A band-filling lower bound for the attractive Hubbard model on the hexagonal close-packed lattice at n = 1

Spin-½ electrons move on an infinite three-dimensional lattice with sites A and B in each cell. Each cell's bonds, with the far end's cell offset in brackets, are of two types:
  α: A–B, B–A(1,0,0), B–A(0,1,0), B–A(0,0,1), B–A(1,0,1), B–A(0,1,1)
  β: A–A(1,0,0), B–B(1,0,0), A–A(0,1,0), B–B(0,1,0), A–A(1,−1,0), B–B(1,−1,0)
Each site has twelve bonds.

  H = −Σ_bonds t T_ij + Σ_sites U d_i,

with T_ij = Σ_σ (c†_iσ c_jσ + h.c.), n_i = n_i↑ + n_i↓ and d_i = n_i↑ n_i↓. Here t = 1 and U = −8. There is n = 1 electron per site, and e is the ground-state energy per site. How well does Pauli's principle for the Hubbard operators bound e?

Bounds are rounded outwards (lower ones down, upper ones up), and a tiny safety margin can shift even round values. Gaps and percentages come from the printed numbers.

All sites are equivalent, so a ground state averaged over lattice symmetries and spin rotations has ⟨n_iσ⟩ = 1/2. Split c_σ into ξ_σ = c_σ(1 − n_−σ) and η_σ = c_σ n_−σ. Their mean anticommutators are 1/2 and 1/2, with no cross term. On a site Σ_σ η†η = 2d and ξ†η = 0, so for any μ and λ, H − μN is a quadratic form in (ξ, η). Each level ε of the hopping matrix gives it the block [[ε − μ, ε − λ], [ε − λ, ε − μ − 4]]. Since 0 ≤ A†A ≤ {A, A†} for any sum A of these operators, the matching block of occupations lies between 0 and diag(1/2, 1/2). Its least energy f is the sum of the negative eigenvalues of that diagonal matrix times the form's block. They solve E² − τE + D = 0, with τ the product's trace and D its determinant. With both spins,
  e ≥ μ + 2 avg f(ε),
where avg is the mean over the levels.

At wave vector k the levels solve ε² + (4 cos k₁ + 4 cos k₂ + 4 cos(k₁ − k₂))ε − 6 cos k₃ + 2 cos 2k₁ + 4 cos(k₁ + k₂) − 2 cos(k₁ + k₃) − 2 cos(k₁ − k₃) + 2 cos 2k₂ − 2 cos(k₂ + k₃) − 2 cos(k₂ − k₃) + 4 cos(2k₁ − k₂) − 2 cos(k₁ − k₂ + k₃) − 2 cos(k₁ − k₂ − k₃) + 4 cos(k₁ − 2k₂) + 2 cos(2k₁ − 2k₂) = 0. Let w sum the products of t over the walks of j steps from A to each site. By j:
    1: 1 on B(−1,0,−1), A(−1,0,0), B(−1,0,0), A(−1,1,0), B(0,−1,−1), A(0,−1,0), B(0,−1,0), B(0,0,−1), B, A(0,1,0), A(1,−1,0), A(1,0,0). Σw² = 12.
    2: 12 on A; 4 on 18 sites; 3 on A(0,0,−1), A(0,0,1); 2 on 18 sites; 1 on 18 sites. Σw² = 540.
    3: 48 on A; 45 on 12 sites; 24 on 6 sites; 18 on 20 sites; 15 on 12 sites; 12 on 6 sites; 9 on 12 sites; 6 on 18 sites; 5 on 6 sites; 3 on 36 sites; 2 on 6 sites; 1 on 18 sites. Σw² = 42240.
    4: 540 on A; 360 on 12 sites; 288 on 6 sites; 240 on A(0,0,−1), A(0,0,1); 204 on 18 sites; 158 on 12 sites; 148 on 6 sites; 96 on 12 sites; 80 on 12 sites; 72 on 6 sites; 64 on 6 sites; 58 on 12 sites; 52 on 24 sites; 48 on 6 sites; 32 on 12 sites; 24 on 12 sites; 18 on 24 sites; 16 on 12 sites; 15 on A(0,0,−2), A(0,0,2); 12 on 24 sites; 8 on 18 sites; 6 on 18 sites; 4 on 36 sites; 2 on 12 sites; 1 on 18 sites. Σw² = 4038300.
The moment M_j = avg ε^j is (−1)^j w at the start, and M_2j = Σw². These and longer walks give M_1 = 0, M_2 = 12, M_3 = −48, M_4 = 540, M_5 = −4320, M_6 = 42240, M_7 = −403200 and M_8 = 4038300.

A site's |t| add up to 12, so x = ε/12 lies in [−1, 1], and any polynomial p(x) ≤ f there gives a bound. It suffices that p ≤ 0, p ≤ τ and p² − τp + D ≥ 0, which exact root isolation confirms. The mean of x^j is M_j/12^j.
  μ = −2.4, λ = 0: τ = ε + 0.4, D = 0.2ε − 0.96, p = −9.003x² + 6x − 1.05, and −2.4 + 2(−1.05 − 9.003 × 1/12) gives e ≥ −6.0005.
  μ = −1.8, λ = 1: τ = ε − 0.2, D = 0.4ε − 1.24, p = −5.231x⁴ − 11.989x³ − 9.85x² + 8.363x − 1.297, and −1.8 + 2(−1.297 − 9.85 × 1/12 − 11.989 × (−1/36) − 5.231 × 5/192) gives e ≥ −5.6421.
  μ = −1.2, λ = 0.9: τ = ε − 0.8, D = 0.05ε − 1.0425, p = 2.601x⁶ + 9.2x⁵ + 3.159x⁴ − 10.697x³ − 10.846x² + 8.105x − 1.563, and −1.2 + 2(−1.563 − 10.846 × 1/12 − 10.697 × (−1/36) + 3.159 × 5/192 + 9.2 × (−5/288) + 2.601 × 55/3888) gives e ≥ −5.6208.
For the last, with each entry rounded from its exact value:
ε | τ | D | roots | f | p
−12 | −12.800 | −1.643 | −12.927, 0.127 | −12.927 | −13.257
−9 | −9.800 | −1.493 | −9.950, 0.150 | −9.950 | −9.951
−6 | −6.800 | −1.343 | −6.992, 0.192 | −6.992 | −7.039
−3 | −3.800 | −1.193 | −4.091, 0.291 | −4.091 | −4.096
0 | −0.800 | −1.043 | −1.497, 0.697 | −1.497 | −1.563
3 | 2.200 | −0.893 | −0.350, 2.550 | −0.350 | −0.360
6 | 5.200 | −0.743 | −0.139, 5.339 | −0.139 | −1.034
9 | 8.200 | −0.593 | −0.072, 8.272 | −0.072 | −2.452
12 | 11.200 | −0.443 | −0.039, 11.239 | −0.039 | −0.041

Upper bounds come from trial states. Uncorrelated sites, filled at random so as to minimize just the on-site terms, have energy −4. A BCS state (on-site pair amplitudes up to 0.39) gives e ≤ −5.1437. Separate rods holding 5/9 of the bonds, in matrix-product states of bond dimension 50, give e ≤ −4.6994. A gap is the distance from a lower bound to −5.1437, relative to the energy −4 + 5.1437 = 1.1437 gained over the uncorrelated sites.

Higher degrees use longer walks:
highest degree allowed | μ | λ | lower bound | gap | seconds
2 | −2.4 | 0 | −6.0005 | 75% | 0.3
4 | −1.8 | 1 | −5.6421 | 44% | 0.4
6 | −1.2 | 0.9 | −5.6208 | 42% | 0.4
8 | −1.44 | 0.69 | −5.5563 | 36% | 0.4
12 | −1.27 | 0.72 | −5.5399 | 35% | 0.6
16 | −1.33 | 0.7 | −5.5376 | 34% | 1
24 | −1.3 | 0.69 | −5.5355 | 34% | 4

Bounding the two parts of H separately gives −2.6535 for the free band (at degree 24) and −4 for the on-site term, or −6.6535 together, a gap of 132%. The table's last row closes 74% of that. With λ = μ, so that no multiple of ξ†η = 0 is added to H − μ Σ c†c, degree 24 gives −6.0614 in place of −5.5355.

Anderson's bound instead spreads one cell of H − μN over equivalent terms of an operator h on the sites A011 B100 A101 B101 A111 A201, numbered from 1, and takes its lowest level over all particle numbers. Sites are named by position, so B100 is site B of cell (1,0,0). The best weights, at μ = −2.24, round to
  h = −4.44(T_23 + T_25 + T_34 + T_45)/4 − 1.56(T_26 + T_46)/2 − 1.15(T_13 + T_15)/2 − 1.64 T_35 − 3.21(T_36 + T_56)/2 + 0.36 d_1 − 2.2(d_2 + d_4)/2 − 10.68(d_3 + d_5)/2 − 3.48 d_6 − 0.12 n_1 + 0.77(n_2 + n_4)/2 + 2.99(n_3 + n_5)/2 + 0.84 n_6.
With 0, 1, 2, … electrons the lowest levels are about 0.00, −3.59, −8.41, −8.59, −8.62, −8.718, −8.718, −8.717, −8.695, −8.54, −8.35, −7.59, −7.04. The proved minimum gives e ≥ [−8.7184 − 2.24 × 2]/2 = −6.5992.
Below, n varies, and new upper bounds are from mean-field states.
n | separate parts | degree 24 | cluster | upper bound
1/4 | −2.8040 | −2.0948 | −3.2135 | −1.9327
1/2 | −4.5480 | −3.4903 | −5.0216 | −3.1912
3/4 | −5.7601 | −4.5975 | −5.9031 | −4.2305
1 | −6.6535 | −5.5355 | −6.5992 | −5.1437
The cluster never beats the degree-24 bound here.

Result: −5.5355 ≤ e ≤ −5.1437, a gap of 34%. The lower bound comes from band filling at degree 24, by a separate certificate that is not shown.